Two qubits with antisymmetric exchange, and two modes with transverse and anisotropic coupling

With Pauli matrices X, Y, Z and untruncated oscillators a and b, in units of a's quantum,
H = 0.25Z₁ + 0.5Z₂ + X₁Z₂ − Z₁X₂ + a†a + b†b + 0.5(X₁ − X₂)(a + a†) + [(0.6X₁ + 0.3iY₁)b† + h.c.].
Bound the ground energy E from below, by sums of squares and by constraints on the ground state's moments.

Bounds are rounded outwards (lower ones down, upper ones up). Gaps and percentages come from the printed numbers, unless stated otherwise.

H is real. A Ritz state with up to 12 quanta gives E ≤ −2.69519711, which is S ≈ 0.546 below the uncoupled level at −2.149. Dropping the squares A†A with A = 0.5(X₁ − X₂) + a and A†A with A = 0.6X₁ + 0.3iY₁ + b leaves −0.95 + 0.61Z₁ + 0.5Z₂ + 0.5X₁X₂ + X₁Z₂ − Z₁X₂, so E ≥ −3.2934, a gap of 1.1 S.

Any other squares A†A may be dropped too, if what remains acts on the qubits alone. Letting A combine a, a†, b, b† and qubit operators of the same symmetry gives −2.7247, closing 95% of that gap. Further terms in A, the best pair first, with the runners-up in brackets:
Z₁b and Z₁b†: −2.7094, 98% closed (in their place, the pair with Z₁X₂b would reach about −2.7109 and that with Z₁a −2.7166).
X₁b and X₁b†: −2.7027, 99% closed (in their place, the pair with X₂a would reach about −2.7043 and that with X₁a −2.7043).
X₁a and X₁a†: −2.6986, 99% closed (in their place, the pair with X₁X₂a would reach about −2.6995 and that with Y₁Y₂a −2.7000).
X₁X₂a and X₁X₂a†: −2.6966, 99.8% closed (in their place, the pair with X₂a would reach about −2.6970 and that with X₁Z₂a −2.6971).

Allowing every A that is linear in the oscillators is the same as minimizing ⟨H⟩ over moments of degree 2 with all ⟨A†A⟩ ≥ 0, and gives −2.69530. An eigenstate also has ⟨[H, O]⟩ = 0, which that optimum violates. Of the most violated cases, these four gain most, with shares from unrounded bounds:
[H, X₁b] = −0.6 + 0.3Z₁ − X₁b + 0.5iY₁b − 2iY₁X₂b − 0.6(Z₁b² − Z₁b†b) has the mean 0.0017. Imposed alone, it closes 1.2% of what is left.
[H, Z₁b] = −0.3X₁ − 0.6iY₁ − Z₁b − 2iY₁Z₂b − i(Y₁ab + Y₁a†b) + 0.6(X₁b² − X₁b†b) − 1.2i(Y₁b² + Y₁b†b) has the mean −0.0021. Imposed alone, it closes under 1% of what is left.
[H, X₂b²] = −1.2X₁X₂b − 0.6iY₁X₂b − 2X₂b² + iY₂b² + 2iX₁Y₂b² has the mean −0.0029. Imposed alone, it closes under 1% of what is left.
[H, Z₁Z₂b] = −0.3X₁Z₂ − 0.6iY₁Z₂ − 2i(Y₁b − Y₂b) − Z₁Z₂b − i(Y₁Z₂ab + Y₁Z₂a†b − Z₁Y₂ab − Z₁Y₂a†b) + 0.6(X₁Z₂b² − X₁Z₂b†b) − 1.2i(Y₁Z₂b² + Y₁Z₂b†b) has the mean 0.0020. Imposed alone, it closes under 1% of what is left.
A ground state has ⟨O†[H, O]⟩ ≥ 0 as well, since O cannot lower its energy. The cases that limit the fourth moments are
O = a²: ⟨X₁a†²a − X₂a†²a + 2a†²a²⟩ ≤ 0.
O = ab: ⟨0.6X₁a†b†a + 0.3iY₁a†b†a + 0.5(X₁a†b†b − X₂a†b†b) + 2a†b†ab⟩ ≤ 0.
O = b²: ⟨1.2X₁b†²b + 0.6iY₁b†²b + 2b†²b²⟩ ≤ 0.

In the table O runs over the products whose commutator fits the degree, and ⟨Oᵢ†[H, Oⱼ]⟩ is a positive matrix.
constraints | moments | lower bound | gap/S | time
degree 2: squares | 125 | −2.69530 | 1.9e-4 | 20 ms
and [H, O] | 125 | −2.695246 | 9.0e-5 | 30 ms
and O†[H, O] | 125 | −2.695246 | 9.0e-5 | 60 ms
degree 4: squares alone | 571 | −2.69530 | 1.9e-4 | 0.6 s
and O†[H, O] for O = a², ab, b² | 571 | −2.695216 | 3.5e-5 | 0.6 s
and [H, O] | 571 | −2.6952069 | 1.8e-5 | 0.8 s
and O†[H, O] | 571 | −2.69519712* | 1.8e-8 | 3 s
*Proved, but the solver was too inaccurate to tell whether these constraints give more.
Squares of degree 4 alone gain nothing, as their quartic terms cannot cancel. The solver's residuals are bounded with the ground state's ‖aᵏψ‖ ≤ 1 and ‖bᵏψ‖ ≤ 0.9ᵏ, which follow from taking those powers for O. Maximizing ⟨H⟩ under the last row's constraints gives E ≤ −2.6951970 with no trial state.

With ⟨H⟩ held below the Ritz bound, the sixth row encloses these moments of the equal mixture of ground states:
moment | first row's optimum (uncertified) | proved
⟨Z₁⟩ | −0.356 | [−0.3565, −0.3564]
⟨Z₂⟩ | −0.656 | [−0.6559, −0.6557]
⟨X₁Z₂⟩ | −0.837 | [−0.8372, −0.8370]
⟨Z₁X₂⟩ | 0.616 | [0.6162, 0.6163]
⟨X₁a⟩ | −0.487 | [−0.4869, −0.4868]
⟨X₂a⟩ | 0.383 | [0.3828, 0.3830]
⟨X₁b⟩ | −0.409 | [−0.4088, −0.4087]
⟨iY₁b⟩ | 0.095 | [0.0946, 0.0948]
⟨a²⟩ | 0.435 | [0.4348, 0.4349]